The critical coupling of a finite-range well in two dimensions

(a) A particle in two dimensions has H = p² − λv, with ħ = 1, v = (1 − 2r²)² for r < 1 and v = 0 beyond. Enclose the coupling λ₁ above which it has a negative level with angular momentum ℓ = 1.
(b) As in (a), with ℓ = 2.

Bounds are rounded outwards (lower ones down, upper ones up), and β is rounded up. Gaps and percentages come from the rounded numbers as printed.

(a) Writing ψ = re^(iθ)f(r) makes f a radial function in 4 dimensions, with ∇²f = f″ + 3f′/r and weight r³. At zero energy f ∝ 1/r² outside, so f′(1) = −2f(1). Let G invert f ↦ −∇²f; here Grⁿ = ((n + 4)/2 − rⁿ⁺²)/((n + 2)(n + 4)). Then 1/λ₁ is the top eigenvalue of the positive Birman–Schwinger operator K = Gv. The trace of K is (Gv)(0) = 1/4 − 1/2 + 1/3 = 1/12, so λ₁ ≥ 12.

For f > 0 and g = Kf, −∇²g = vf, so Barta's inequality and the Rayleigh quotient of g give inf f/g ≤ λ₁ ≤ ∫vfg/∫vg². Integrals use ∫rⁿ = 1/(n + 4) with the weight.

With f = 2 − r², vf = 2 − 9r² + 12r⁴ − 4r⁶ and g = (1/40)h, where h = 5 − 10r² + 15r⁴ − 10r⁶ + 2r⁸.
  (5 − 10r² + 15r⁴ − 10r⁶ + 2r⁸)(f/g − 16) = 120r² − 240r⁴ + 160r⁶ − 32r⁸ = 120r²(r² − 1)² + r⁶(40 − 32r²) ≥ 0
  ∫vfh = 5/2 − 65/6 + 45/2 − 59/2 + 157/6 − 99/7 + 4 − 4/9 = 31/126
  ∫vh² = 25/4 − 100/3 + 375/4 − 180 + 1015/4 − 1860/7 + 825/4 − 340/3 + 201/5 − 8 + 2/3 = 17/35
So λ₁ ≥ 16 and λ₁ ≤ 40·(31/126)/(17/35) = 3100/153 < 20.262.

By the trace, K's other eigenvalues are at most 1/12 − 153/3100 ≤ 0.034 = β. This f has ∫vf² = 1 − 10/3 + 33/8 − 2 + 1/3 = 1/8, and Temple's inequality for K gives λ₁ ≥ (∫vfg − β∫vf²)/(∫vg² − β∫vfg) = (31/5040 − 0.034·(1/8))/(17/56000 − 0.034·(31/5040)) = 2395/119 > 20.126.

So 20.126 ≤ λ₁ ≤ 20.262, a gap of 0.67% of λ₁ itself. Numerically (uncertified) λ₁ ≈ 20.2465. On the same scale the lower bounds 12.000, 16.000 and 20.126 miss it by 41%, 21% and 0.60%, and the upper by 0.077%.

(b) Writing ψ = r²e^(2iθ)f(r) makes f a radial function in 6 dimensions, with ∇²f = f″ + 5f′/r and weight r⁵. At zero energy f ∝ 1/r⁴ outside, so f′(1) = −4f(1). Let G invert f ↦ −∇²f; here Grⁿ = ((n + 6)/4 − rⁿ⁺²)/((n + 2)(n + 6)). The trace of K is (Gv)(0) = 1/8 − 1/4 + 1/6 = 1/24, so λ₁ ≥ 24.

Integrals use ∫rⁿ = 1/(n + 6) with the weight.

With f = 3 − 2r², vf = 3 − 14r² + 20r⁴ − 8r⁶ and g = (1/48)h, where h = 4 − 12r² + 21r⁴ − 16r⁶ + 4r⁸.
  (2 − r²)(2 − 5r² + 8r⁴ − 4r⁶)(f/g − 36) = 336r² − 756r⁴ + 576r⁶ − 144r⁸ = 144r²(1 − r²)(r² − 3/2)² + 12r² ≥ 0
  ∫vfh = 2 − 23/2 + 311/10 − 307/6 + 376/7 − 34 + 104/9 − 8/5 = 13/126
  ∫vh² = 8/3 − 20 + 76 − 566/3 + 4633/14 − 1681/4 + 1154/3 − 1224/5 + 1112/11 − 24 + 32/13 = 5867/60060
So λ₁ ≥ 36 and λ₁ ≤ 48·(13/126)/(5867/60060) = 297440/5867 < 50.7.

So 36.0 ≤ λ₁ ≤ 50.7, a gap of 29% of λ₁ itself. Numerically (uncertified) λ₁ ≈ 50.67. On the same scale the lower bounds 24.0 and 36.0 miss it by 53% and 29%, and the upper by 0.059%.